Electrons at fillings 2/11, 1/3 and 1/2 of the lowest Landau level, above a metal gate

Spin-polarized electrons on the infinite plane are confined to the lowest Landau level, with ν particles per flux quantum. Lengths are in magnetic lengths ℓ, and energies in e²/ℓ. A metal plane at distance 1.5 gives each charge an opposite image. The pair potential is v(r) = 1/r − 1/√(r² + 9), with transform v̂(k) = 2π(1 − exp(−3k))/k. We bound ε, the least interaction energy per particle less the uniform mean field, in this projected model.

Bounds are rounded outwards: lower ones and their terms down, and upper ones (the trial states' energies) up. Gaps and percentages come from the printed numbers.

The guiding centres Rⱼ have a structure factor s = ⟨|Σⱼ exp(ik·Rⱼ)|²⟩/N ≥ 0, averaged over angles and without the mean density's peak. Write x = k² and [f] = ∫s f exp(−x/2) dx. A particle has on average aₘ = 2ν − 2(−1)ᵐ + [Lₘ] ≥ 0 partners of relative angular momentum m, with Laguerre's Lₘ(x). The statistics make aₘ = 0 for even m. With U = v̂/(4π), ε = ε₀ + [U]/2, where ε₀ = −½∫U exp(−x/2) dx = −0.47437, rounded down. Since s ≥ 0, any W ≤ U has [W] ≤ [U]. A certificate is a W whose moment the constraints bound from below. Interval arithmetic proves each inequality for all x > 0.

Those are the pair constraints. For three-fermion operators O, ⟨O†O + OO†⟩ ≥ 0 gives matrix conditions on the same unknowns. T2 is for a pair with odd m and a hole with angular momentum j about it, up to some m + j. Its diagonal is aₘ/4 + [ψ] ≥ 1, where ψ = 2(i!/(i + l)!) xˡ Lᵢ⁽ˡ⁾(x)² exp(−x/2), i = min(m, j) and l = |m − j|. T1 is for three particles, up to some total angular momentum, and starts with 3a₁ + a₃ ≥ 16 − 16/(3ν).

ν = 2/11. Use T2 for m = 3 and j = 5, with ψ = (1/10)x²(10 − 10x + (5/2)x² − (1/6)x³)² exp(−x/2).
W = 0.477L₀ + 0.101L₁ + 0.028L₂ + 0.00775L₃ + 0.003ψ = 0.61375 − 0.18025x + 0.05125x²/2 − 0.00775x³/6 + 0.003ψ ≤ U

x | 0.5 | 1 | 1.7 | 4 | 7.4 | 10 | 14.1
U | 0.6223 | 0.4751 | 0.3758 | 0.2494 | 0.1838 | 0.1581 | 0.1332
W | 0.5317 | 0.4588 | 0.3752 | 0.2204 | 0.1714 | 0.0911 | 0.0755

So [W] = 0.7955 − 1.2275ν + 0.101a₁ + 0.007a₃ + 0.003(a₃/4 + [ψ] − 1), and ε ≥ −0.47437 + 0.28615 = −0.18822.

ν = 1/3. Use T2 for m = 1 and j = 2, with ψ = x(2 − x)² exp(−x/2). The optimum with pair constraints alone violates it, with a₁/4 + [ψ] = 0.851.
W = 0.441L₀ + 0.0785L₁ + 0.015L₂ + 0.002L₃ + 0.01ψ = 0.5365 − 0.1145x + 0.021x²/2 − 0.002x³/6 + 0.01ψ ≤ U

x | 0.5 | 1 | 2.4 | 4 | 5.8 | 12.6
U | 0.6223 | 0.4751 | 0.3197 | 0.2494 | 0.2075 | 0.1409
W | 0.4906 | 0.4382 | 0.3187 | 0.2468 | 0.2067 | 0.1200

So [W] = 0.761 − 1.073ν + 0.076a₁ + 0.002a₃ + 0.01(a₁/4 + [ψ] − 1), and ε ≥ −0.47437 + 0.20166 = −0.27271.

ν = 1/2. Use T2 for m = 1 and j = 4, with ψ = (1/12)x³(4 − x)² exp(−x/2). The optimum with pair constraints alone violates it, with a₁/4 + [ψ] = 0.564.
W = 0.4149L₀ + 0.0789L₁ + 0.0111L₂ + 0.0245L₃ + 0.0216ψ = 0.5294 − 0.1746x + 0.0846x²/2 − 0.0245x³/6 + 0.0216ψ ≤ U

x | 0.5 | 1 | 2 | 2.9 | 4 | 5.4 | 7 | 10
U | 0.6223 | 0.4751 | 0.3485 | 0.2918 | 0.2494 | 0.2150 | 0.1889 | 0.1581
W | 0.4543 | 0.4028 | 0.3379 | 0.2917 | 0.2465 | 0.2144 | 0.1471 | −0.6333

So [W] ≥ 0.26806 + 0.0216(a₁/4 + [ψ] − 1) + 0.0245(3a₁ + a₃ − 16/3), and ε ≥ −0.47437 + 0.13403 = −0.34034.

Upper bounds come from Hartree–Fock states. Uniform occupation gives νε₀, and each density wave adds its direct energy less its exchange. Each crystal starts as named and is iterated towards self-consistency, which changes its pattern where marked.

State | ν = 2/11 | ν = 1/3 | ν = 1/2
uniform occupation | −0.0862 | −0.1581 | −0.2371
stripes | −0.1508 (period 4.9) | −0.2286 (period 4.1) | −0.2947 (period 4)
triangular Wigner crystal | −0.1712 | −0.2465 | −0.3007
triangular crystal of 2-particle bubbles | −0.1624 (relaxed to a honeycomb) | −0.2136 | −0.2929

Optimized lower bounds follow, first from the pair constraints up to a given m, and last with one group of them left out.

Constraints | ν = 2/11 | ν = 1/3 | ν = 1/2 | Time
s ≥ 0 alone | −0.4744 | −0.4744 | −0.4744 | –
m ≤ 1 | −0.2152 | −0.2830 | −0.3497 | 0.03 s
m ≤ 3 | −0.1866 | −0.2735 | −0.3497 | 0.03 s
m ≤ 5 | −0.1798 | −0.2735 | −0.3497 | 0.04 s
m ≤ 7 | −0.1783 | −0.2735 | −0.3458 | 0.05 s
m ≤ 11 | −0.1781 | −0.2727 | −0.3456 | 0.05 s
m ≤ 15 | −0.1781 | −0.2723 | −0.3456 | 0.07 s
m ≤ 19 | −0.1780 | −0.2723 | −0.3456 | 0.08 s
pairs and T1 to 15 | −0.1780 | −0.2723 | −0.3313 | 0.1 s
pairs and T2 to 4 | −0.1780 | −0.2713 | −0.3443 | 0.09 s
pairs and T2 to 10 | −0.1780 | −0.2671 | −0.3270 | 0.2 s
pairs and T1 to 15 and T2 to 16 | −0.1777 | −0.2660 | −0.3260 | 1.1 s
m ≤ 19 without the statistics' zeros | −0.1781 | −0.2732 | −0.3491 | –
m ≤ 19 without aₘ ≥ 0 | −0.2638 | −0.3028 | −0.3457 | –

With gaps relative to the best trial state's gain over uniform occupation:
At ν = 2/11, −0.1777 ≤ ε ≤ −0.1712 (7.6%); T1 and T2 close 4.4% of the gap that pairs leave.
At ν = 1/3, −0.2660 ≤ ε ≤ −0.2465 (22%); T1 and T2 close 24% of the gap that pairs leave.
At ν = 1/2, −0.3260 ≤ ε ≤ −0.3007 (40%); T1 and T2 close 44% of the gap that pairs leave.

The first amplitudes at the relaxations' optima are uncertified, and 0 means under 0.0005.

m | 1 | 3 | 5 | 7
pseudopotential Vₘ | 0.192 | 0.0696 | 0.0383 | 0.0250
ν = 2/11: aₘ with pair constraints | 0 | 0 | 0 | 0
with T1 and T2 | 0 | 0 | 0 | 0.57
in the best trial state | 0.01 | 0.09 | 0.46 | 1.09
ν = 1/3: aₘ with pair constraints | 0 | 0.38 | 4.95 | 0.90
with T1 and T2 | 0 | 1.47 | 2.35 | 1.32
in the best trial state | 0.28 | 1.40 | 2.08 | 1.52
ν = 1/2: aₘ with pair constraints | 0.17 | 4.64 | 1.57 | 0
with T1 and T2 | 0.71 | 3.20 | 2.04 | 1.26
in the best trial state | 1.17 | 2.58 | 1.99 | 1.50